Proving the ground-state spin of a seven-site cluster with 13 bonds as a site energy varies

The seven sites have one orbital each, and the 13 bonds are 1–2–…–7, 1–4, 1–5, 2–4, 2–6, 2–7, 3–5 and 4–6. The Hamiltonian is H = −t Σ hᵢⱼ + U Σ nᵢ↑nᵢ↓, where hᵢⱼ = Σσ (c†ᵢσ cⱼσ + h.c.) hops along a bond. Here t = 1 and U = 8, so energies are in units of t.

Let H(λ) be this Hamiltonian with the energy of site 5 lowered by λ. E(S) is the finite model's lowest energy with six electrons and total spin S. Which spin is lowest at each point of 0 ≤ λ ≤ 6?

Lower bounds are rounded down, intervals where the spin is proved are rounded inwards, and those that contain a crossing outwards. Percentages come from the printed intervals.

Values on a grid prove nothing in between, but each E is a minimum of functions linear in λ, and so is concave. It therefore lies above the chord through any two lower bounds, between their points, and below the straight line ⟨H(λ)⟩ of any one trial state, whose slope is that state's occupation of the shifted sites, with a minus sign. The lower bounds below come from verified Cholesky factorizations (the numbers of multiplets are 490 for S = 0 and 588 for S = 1; 1 s in all), and the lines from the lowest state at each point, rounded upwards.

λ | E(0) ≥ | line above E(0) | E(1) ≥ | line above E(1) | other spins ≥
0 | −5.4372 | −5.4371 − 0.896λ | −5.4809 | −5.4808 − 0.8298λ | −4.8599
0.6 | −5.9897 | −5.4245 − 0.9419λ | −5.9959 | −5.4652 − 0.8841λ | −5.3909
0.72 | −6.1032 | −5.4199 − 0.9487λ | −6.1025 | −5.4591 − 0.8934λ | −5.5005
1 | −6.3708 | −5.408 − 0.9627λ | −6.3555 | −5.4421 − 0.9133λ | −5.7598
2 | −7.3528 | −5.3558 − 0.9984λ | −7.2984 | −5.3597 − 0.9693λ | −6.7189
4 | −9.4025 | −5.1983 − 1.051λ | −9.3264 | −5.0853 − 1.0602λ | −8.7473
5.5 | −11.0149 | −4.9502 − 1.1026λ | −10.9924 | −4.5223 − 1.1763λ | −10.3696
5.75 | −11.2919 | −4.8854 − 1.1141λ | −11.2903 | −4.3462 − 1.2076λ | −10.6524
6 | −11.5720 | −4.8099 − 1.127λ | −11.5966 | −4.1306 − 1.2443λ | −10.9399

The lines above E(0) from λ = 2 and 4 meet at λ ≈ 2.9943, at a height of −8.3453. The nearest rival chord, under E(1), is at −8.3066 there and clears both ends too, so S = 0 on that whole interval. Between λ = 0 and 0.6, the chord under E(0) minus the line −5.4808 − 0.8298λ above E(1) goes from 0.0436 to −0.01102, which gives S = 1 from 0 up to 0.478. Between λ = 5.75 and 6, the chord under E(1) minus the line −4.8854 − 1.1141λ above E(0) goes from 0.001175 to −0.0266, which gives S = 0 from 5.75 up to 5.760. The points were chosen one at a time, each near the middle of a long stretch that was still open. Using every interval's chords and the lines from its two ends, they decide this much:

point added | proved | share of the range left open
0 and 6 | S = 1 on (0, 0.22) and (5.9, 6) | 95%
4 | S = 1 on (0, 0.26) and (5.85, 6); S = 0 on (3.16, 4.9) | 64%
2 | S = 1 on (0, 0.34) and (5.85, 6); S = 0 on (1.4, 4.9) | 34%
1 | S = 1 on (0, 0.42) and (5.85, 6); S = 0 on (0.83, 4.9) | 23%
5.5 | S = 1 on (0, 0.42) and (5.82, 6); S = 0 on (0.83, 5.7) | 8.8%
0.6 | S = 1 on (0, 0.68) and (5.82, 6); S = 0 on (0.75, 5.7) | 3.2%
5.75 | S = 1 on (0, 0.686) and (5.773, 6); S = 0 on (0.746, 5.76) | 1.2%
0.72 | S = 1 on (0, 0.703) and (5.773, 6); S = 0 on (0.713, 5.76) | 0.38%

The triplet and the singlet cross somewhere in 0.703 ≤ λ ≤ 0.713. At λ = 0.72 their lines' slopes are −0.8934 and −0.9487, so raising λ favours the singlet. The singlet and the triplet cross somewhere in 5.760 ≤ λ ≤ 5.773. At λ = 5.75 their lines' slopes are −1.1141 and −1.2076, so raising λ favours the triplet.